24 + 24 unequal charges on the sphere S³ with the Yukawa repulsion exp(−2r)/r

48 classical particles lie on the unit sphere in ℝ⁴: 24 of kind A with charge q = 1 and 24 of kind B with charge q = 10. A pair at chord distance r has the energy qq′ times exp(−2r)/r. Enclose the lowest total energy E₀.

Bounds are rounded outwards (lower ones down, upper ones up). Unless stated otherwise, gaps come from the printed bounds, and shares of the gap are rounded so that they add up.

Write exp(−2r)/r as f(t), with t = x·y = 1 − r²/2. The zonal polynomials of S³ are P₁ = t, P₂ = (4t² − 1)/3, P₃ = 2t³ − t, P₄ = (16t⁴ − 12t² + 1)/5, … By the addition theorem, Σ_ij z_i z_j P_k(t_ij) ≥ 0 for any weights z.

First take z = q. Then any h = Σ c_k P_k ≤ f with c₁, c₂, … ≥ 0 gives E₀ ≥ [69696c₀ − 2424h(1)]/2, as Σq = 264 and Σq² = 2424. That is the Delsarte–Yudin problem for M = 2904/101 ≈ 28.752 equal particles. If their low multipoles vanished, a particle's partners would have Σ t^j = M⟨t^j⟩ − 1, with the uniform average ⟨t^j⟩, that is −1, 6.1881, −1, 2.5941, −1, 1.2463, … The best h of degree m touches f at the nodes t of their Gauss or Radau rule, with weights w, and proves 1212 Σ w f. The table uses the unrounded t and w.
m | t (w) | f(t) | lower bound
1 | −0.036 (27.75) | 0.03904 | 1313
2 | −1 (5.35), 0.194 (22.41) | 0.009158, 0.06215 | 1747
3 | −0.535 (13.08), 0.408 (14.67) | 0.01717, 0.1044 | 2128
4 | −1 (1.75), −0.344 (14.3), 0.485 (11.7) | 0.009158, 0.02297, 0.1293 | 2250
5 | −0.767 (5.28), −0.168 (12.67), 0.528 (9.8) | 0.01239, 0.03080, 0.1472 | 2301.5

A single h touches f at the same t for all pairs, whatever their charges. Instead give pairs of the kinds a and b their own h_ab = c_ab + Σ G_k[a, b] P_k ≤ f. If the matrices G_k are positive semidefinite, each multipole term T_k = ½ Σ_ij q_i q_j G_k[a_i, a_j] P_k(t_ij) is nonnegative, and E is a constant plus Σ_pairs qq′(f − h_ab) + Σ T_k. A certificate of degree 4, checked in interval arithmetic, is
h_AA = 0.08396 + 0.2072 P₁ + 0.2171 P₂ + 0.192 P₃ + 0.1071 P₄
h_AB = 0.08574 + 0.1843 P₁ + 0.1811 P₂ + 0.1311 P₃ + 0.0577 P₄
h_BB = 0.08265 + 0.164 P₁ + 0.1511 P₂ + 0.0931 P₃ + 0.0325 P₄
The G_k pass an exact positivity test, with determinants 1.4×10⁻⁵, 6.6×10⁻⁶, 0.00069, 0.00015. The constant is qq′c_ab for each pair, less ½q² Σ_k G_k[a, a] for each particle:
E₀ ≥ 276 × 0.08396 + 5760 × 0.08574 + 27600 × 0.08265 − 12 × 0.7234 − 1200 × 0.4407 = 2260.65456.

Semidefinite programs give the best certificates. The middle columns are the dual optimum's nearest shell with at least 0.05 partners, as t (partners), and are uncertified.
degree | A around A | A around B | B around B | lower bound | seconds
1 | 0.027 (23) | −0.007 (24) | −0.043 (23) | 1313 | 0.08
2 | 0.29 (19.66) | 0.238 (19.08) | 0.183 (18.63) | 1749 | 0.08
4 | 0.679 (14.32) | 0.573 (8.4) | 0.46 (10.14) | 2262.9 | 0.1
6 | 0.837 (6.05) | 0.665 (5.9) | 0.492 (8.88) | 2334.8 | 0.3
8 | 0.863 (3.47) | 0.688 (5.62) | 0.491 (8.81) | 2341.77 | 0.3
13 | 0.886 (0.89) | 0.713 (5.44) | 0.492 (8.55) | 2348.18 | 0.7
22 | 0.887 (0.96) | 0.712 (5.42) | 0.492 (8.54) | 2348.23 | 1.3

The best of 800 numerical descents has its nearest pairs in these ranges (up to four in a row).
pairs | t (partners) | energy of all such pairs
A around A | 0.93 (0.08), 0.67 to 0.65 (0.17), 0.57 to 0.34 (7.83), 0.1 to 0.08 (0.42) | 19.220
A around B | 0.77 to 0.7 (5.75), 0.63 to 0.57 (0.25), 0.17 to 0.12 (0.25), 0.04 to −0.05 (11.5) | 545.844
B around B | 0.53 to 0.46 (8), 0.07 to −0.07 (6), −0.47 to −0.53 (8), −1 (1) | 1785.704
So 2348.23 ≤ E₀ ≤ 2350.77. Relative to the correlation energy (the 1828 saved over random positions), the gap is 2.7% with a single h of degree 5, and with matrices 57% at degree 1, 33% at 2, 4.8% at 4, 0.87% at 6, 0.49% at 8, 0.14% at 13 and 0.14% at 22.

From unrounded values, the last gap comes from f − h on BB pairs (24%), T₈ (15%), T₆ (14%), f − h on AB pairs (13%) and other terms, each no larger (34% in all). In the degree-22 certificate, the top eigenvectors of G₁, G₂, …, times the charges, weight a B 8.19, 7.18, 5.84, 4.29, 2.67, 1.09, −0.2, −1.24 times as much as an A, against the charge ratio 10.